Bosons at fillings 1, 3/2 and 10 of the n = 1 Landau level, with dipolar repulsion

Spinless bosons on the infinite plane are confined to the n = 1 Landau level, with ν particles per flux quantum. Lengths are in magnetic lengths. Parallel dipoles stand side by side in a frozen Gaussian transverse state with oscillator length 0.2. The net contact term is tuned to zero, and the rest falls as 1/r³. The pair potential is v(r) = (4/√π) ∫₀^∞ s² exp(−s²r²) ds/(1 + 0.08s²)^(3/2). The level's form factor is F = 1 − (1/2)x, with x = k². We bound ε, the least interaction energy per particle less the uniform mean field, in this projected model.

Bounds are rounded outwards: lower ones and their terms down, and upper ones (the trial states' energies) up. Gaps and percentages come from the printed numbers.

The guiding centres Rⱼ have a structure factor s = ⟨|Σⱼ exp(ik·Rⱼ)|²⟩/N ≥ 0, averaged over angles and without the mean density's peak. Write x = k² and [f] = ∫s f exp(−x/2) dx. A particle has on average aₘ = 2ν − 2(−1)ᵐ + [Lₘ] ≥ 0 partners of relative angular momentum m, with Laguerre's Lₘ(x). The statistics make aₘ = 0 for odd m. With U = (1 − (1/2)x)² v̂/(4π), ε = ε₀ + [U]/2, where ε₀ = −½∫U exp(−x/2) dx = −1.244, rounded down. Since s ≥ 0, any W ≤ U has [W] ≤ [U]. A certificate is a W whose moment the constraints bound from below. Interval arithmetic proves each inequality for all x > 0.

ν = 1.
W = −0.256L₁ + 0.392L₂ + 0.012L₃ = 0.148 − 0.564x + 0.428x²/2 − 0.012x³/6 ≤ U

x | 0.5 | 1 | 2 | 3.1 | 4 | 7 | 10 | 15
U | 0.9437 | 0.3914 | 0 | 0.3981 | 1.248 | 6.792 | 15.63 | 35.84
W | −0.0808 | −0.2040 | −0.1400 | 0.3966 | 1.188 | 6.000 | 13.91 | 33.09

So [W] = 1.272 − 0.296ν + 0.392a₂, and ε ≥ −1.244 + 0.488 = −0.756.

ν = 3/2.
W = −0.23L₁ + 0.3L₂ − 0.04L₃ + 0.01L₅ = 0.04 − 0.3x + 0.28x²/2 − 0.06x³/6 + 0.05x⁴/24 − 0.01x⁵/120 ≤ U

x | 0.5 | 1 | 2.5 | 4 | 7 | 10 | 15.1
U | 0.944 | 0.391 | 0.086 | 1.248 | 6.792 | 15.63 | 36.30
W | −0.076 | −0.128 | 0.082 | 0.888 | 4.972 | 13.54 | 35.89

So [W] = 1.12 − 0.08ν + 0.3a₂, and ε ≥ −1.244 + 0.500 = −0.744.

ν = 10.
W = −0.079L₁ + 0.121L₂ − 0.101L₃ + 0.011L₅ = −0.048 + 0.085x − 0.072x²/2 − 0.009x³/6 + 0.055x⁴/24 − 0.011x⁵/120 ≤ U

x | 0.5 | 1 | 2 | 4 | 7 | 10 | 16.7
U | 0.944 | 0.391 | 0 | 1.248 | 6.792 | 15.63 | 43.98
W | −0.015 | 0.002 | −0.0003 | 0.113 | 2.230 | 9.452 | 43.52

So [W] = 0.58 + 0.096ν + 0.121a₂, and ε ≥ −1.244 + 0.770 = −0.474.

From above, a condensate with one vortex in each cell of area 2π has ε = νΣU(G²) exp(−G²/2), over nonzero reciprocal vectors. The triangular lattice's first shells, of six each, have G² = 4π/√3 times 1, 3 and 4, where U = 7.428, 71.31 and 117.0. The table sums all shells, unrounded, and its rectangular lattice is the best of 93 shapes tried.

State | ν = 1 | ν = 3/2 | ν = 10
triangular vortex lattice | 1.20 | 1.79 | 11.94
square vortex lattice | 1.08 | 1.62 | 10.78
rectangular vortex lattice, sides 1 : √6.75 | 0.32 | 0.47 | 3.13

Optimized lower bounds follow, first from the pair constraints up to a given m, and last with one group of them left out.

Constraints | ν = 1 | ν = 3/2 | ν = 10 | Time
s ≥ 0 alone | −1.25 | −1.25 | −1.25 | –
m ≤ 1 | −1.25 | −1.25 | −1.25 | 0.02 s
m ≤ 3 | −0.76 | −0.82 | −1.13 | 0.05 s
m ≤ 5 | −0.71 | −0.74 | −0.47 | 0.06 s
m ≤ 7 | −0.71 | −0.74 | −0.47 | 0.05 s
m ≤ 11 | −0.70 | −0.72 | −0.39 | 0.07 s
m ≤ 15 | −0.69 | −0.71 | −0.39 | 0.09 s
m ≤ 19 | −0.69 | −0.71 | −0.39 | 0.1 s
m ≤ 19 without the statistics' zeros | −1.25 | −1.25 | −1.25 | –
m ≤ 19 without aₘ ≥ 0 | −1.14 | −1.12 | −0.67 | –

With gaps relative to |ε₀|:
At ν = 1, −0.69 ≤ ε ≤ 0.32 (81%).
At ν = 3/2, −0.71 ≤ ε ≤ 0.47 (95%).
At ν = 10, −0.39 ≤ ε ≤ 3.13 (283%).

The first amplitudes at the relaxations' optima are uncertified, and 0 means under 0.0005.

m | 0 | 2 | 4 | 6
pseudopotential Vₘ | 0.836 | 0.669 | 0.0439 | 0.0152
ν = 1: aₘ with pair constraints | 2.29 | 0 | 9.99 | 4.76
in the best trial state | 3.23 | 2.04 | 5.72 | 6.88
ν = 3/2: aₘ with pair constraints | 4.29 | 0 | 12.75 | 8.80
in the best trial state | 4.84 | 3.07 | 8.58 | 10.32
ν = 10: aₘ with pair constraints | 40.10 | 0 | 53.48 | 69.97
in the best trial state | 32.27 | 20.44 | 57.19 | 68.79